A particle in a polyomino of 20 squares

· · A B C ·
D E F G H I
J K L M N O
P Q R S T ·

A to T are unit squares. Bound the lowest eigenvalue λ of the continuum −∇² in the lettered region, with ψ = 0 on its walls. How is the kinetic energy shared between the directions?

Bounds, including the ranges in percent, are rounded outwards (lower ones down, upper ones up). Gaps and those ranges come from the printed bounds.

Enlarging the region lowers λ, so the enclosing 6×4 box gives λ ≥ π²(1/36 + 1/16) ≥ 0.8910. Rounding it into a disc of the same area 20 also lowers it (Faber–Krahn), so λ ≥ 2.4048²π/20 ≥ 0.9084. Along a wall-to-wall chord of length ℓ, the kinetic energy is at least π²/ℓ² per unit probability. Summed over the axis-parallel chords through a point, 1/ℓ² is 1/36 + 1/16 = 13/144 in F, G, H, L, M and N; 1/25 + 1/16 = 41/400 in R, S and T; 1/36 + 1/9 = 5/36 in D, E, J and K; 1/25 + 1/9 = 34/225 in P and Q; 1/16 + 1/9 = 25/144 in A, B and C; 1/36 + 1/4 = 5/18 in I and O. So λ ≥ 13π²/144 ≥ 0.8910.

The inscribed 5×3 rectangle DEFGHJKLMNPQRST gives λ ≤ 34π²/225 ≤ 1.492. A better trial state mixes the normalized ground states of three rectangles, each extended by zero: u₁ on DEFGHJKLMNPQRST (5×3, level 1.492), u₂ on ABCFGHLMNRST (3×4, level 1.714) and u₃ on DEFGHIJKLMNO (6×2, level 2.742). Where they overlap, (∫uᵢuⱼ, ∫∇uᵢ·∇uⱼ) is (0.652, 0.661) for u₁u₂; (0.770, 1.06) for u₁u₃; (0.695, 0.621) for u₂u₃. These are rounded to the safe side, and ψ = 10u₁ + 7u₂ + u₃ has ∫ψ² ≥ 266.41 and ∫|∇ψ|² ≤ 358.362, so λ ≤ 1.346.

Hersch's method gives each shared edge its own number p, and adds p∫ψ² over that edge to the energy on one side and −p∫ψ² on the other, which changes nothing in total. Each square then separates into intervals with these Robin coefficients at their ends (∞ at walls), and λ is at least the lowest square's level. The table gives each interval's two coefficients and its ground state, with rounded constants and coordinates measured within the square, and adds up the exact levels, each rounded down.

square | x ends: ground state | y ends: ground state | level ≥
A | (∞, −0.2): sin(1.43x) | (−1.3, ∞): sinh(0.978(1−y)) | 2.050 − 0.956 = 1.094
B | (0.2, 0.41): cos(0.756x − 0.26) | (−0.82, ∞): sin(0.722(1−y)) | 0.571 + 0.520 = 1.091
C | (−0.41, ∞): sin(1.26(1−x)) | (−1.15, ∞): sinh(0.681(1−y)) | 1.575 − 0.464 = 1.111
D | (∞, −1.01): sinh(0.173x) | (−0.59, ∞): sin(1.06(1−y)) | −0.031 + 1.133 = 1.102
E | (1.01, −0.84): sinh(0.802x + 1.1) | (−0.34, ∞): sin(1.32(1−y)) | −0.644 + 1.738 = 1.094
F | (0.84, −0.15): cos(0.675x − 0.89) | (−0.18, 1.3): sin(0.798(1−y) + 0.55) | 0.455 + 0.637 = 1.092
G | (0.15, 0.42): cos(0.727x − 0.20) | (−0.06, 0.82): cos(0.750y + 0.080) | 0.528 + 0.562 = 1.090
H | (−0.42, 1.42): sin(0.549(1−x) + 0.37) | (−0.02, 1.15): cos(0.890y + 0.022) | 0.301 + 0.791 = 1.092
I | (−1.42, ∞): sinh(1.17(1−x)) | (0, ∞): cos(πy/2) | −1.371 + 2.467 = 1.096
J | (∞, −1.01): sinh(0.173x) | (0.66, 0.59): cos(1.06y − 0.56) | −0.031 + 1.129 = 1.098
K | (1.01, −0.4): sin(0.413x + 0.39) | (0.69, 0.34): cos(0.962y − 0.62) | 0.170 + 0.925 = 1.095
L | (0.4, −0.04): cos(0.554x − 0.63) | (0.73, 0.18): cos(0.888y − 0.69) | 0.306 + 0.788 = 1.094
M | (0.04, 0.44): cos(0.654x − 0.061) | (0.75, 0.06): cos(0.816y − 0.74) | 0.427 + 0.666 = 1.093
N | (−0.44, 1.42): sin(0.516(1−x) + 0.35) | (1.11, 0.02): cos(0.907y − 0.89) | 0.266 + 0.823 = 1.089
O | (−1.42, ∞): sinh(1.17(1−x)) | (∞, 0): sin(πy/2) | −1.371 + 2.467 = 1.096
P | (∞, −0.95): sin(0.385x) | (∞, −0.66): sin(0.976y) | 0.148 + 0.953 = 1.101
Q | (0.95, −0.35): sin(0.472x + 0.46) | (∞, −0.69): sin(0.935y) | 0.222 + 0.874 = 1.096
R | (0.35, 0.01): cos(0.569x − 0.55) | (∞, −0.73): sin(0.876y) | 0.323 + 0.767 = 1.090
S | (−0.01, 0.46): cos(0.621x + 0.016) | (∞, −0.75): sin(0.845y) | 0.385 + 0.713 = 1.098
T | (−0.46, ∞): sin(1.21(1−x)) | (∞, −1.11): sinh(0.581y) | 1.455 − 0.338 = 1.117

Hence λ ≥ 1.089, set by N. Subdividing tightens this. Each row below uses the optimal p on its grid for the lower bound, and Rayleigh–Ritz with piecewise biquadratic functions for the upper one. Graded parts grow as 1:3:5:… from both ends.

parts per side | numbers p | functions | lower | upper | gap/upper | time
1 | 30 | 61 | 1.094 | 1.148 | 4.7% | 10 ms
2 equal | 140 | 281 | 1.114 | 1.142 | 2.5% | 20 ms
4 equal | 600 | 1201 | 1.127 | 1.140 | 1.1% | 70 ms
8 equal | 2480 | 4961 | 1.1334 | 1.1389 | 0.48% | 0.3 s
8 graded | 2480 | 4961 | 1.1354 | 1.1385 | 0.27% | 0.3 s
16 graded | 10080 | 20161 | 1.13749 | 1.13833 | 0.074% | 1.6 s

The certificate's 1.089 closes 79% of the gap between Faber–Krahn's 0.9084 and the upper bound 1.13833.

Let T be the ground state's kinetic energy along the x axis. Multiplying that term by t is the same as dividing lengths along the axis by √t, and the new level is at most 1.13833 + (t − 1)T.

t | lower | upper | hence
0.25 | 0.79830 | 0.79888 | T ≤ 0.454
0.64 | 0.9898 | 0.9910 | T ≤ 0.413
0.81 | 1.0612 | 1.0626 | T ≤ 0.406
1.21 | 1.2169 | 1.2186 | T ≥ 0.374
1.44 | 1.3016 | 1.3034 | T ≥ 0.371
4 | 2.1579 | 2.1606 | T ≥ 0.339

With 1.13749 ≤ λ ≤ 1.13833, T is 32% to 36% of λ along x (the best trial state has 34.2%).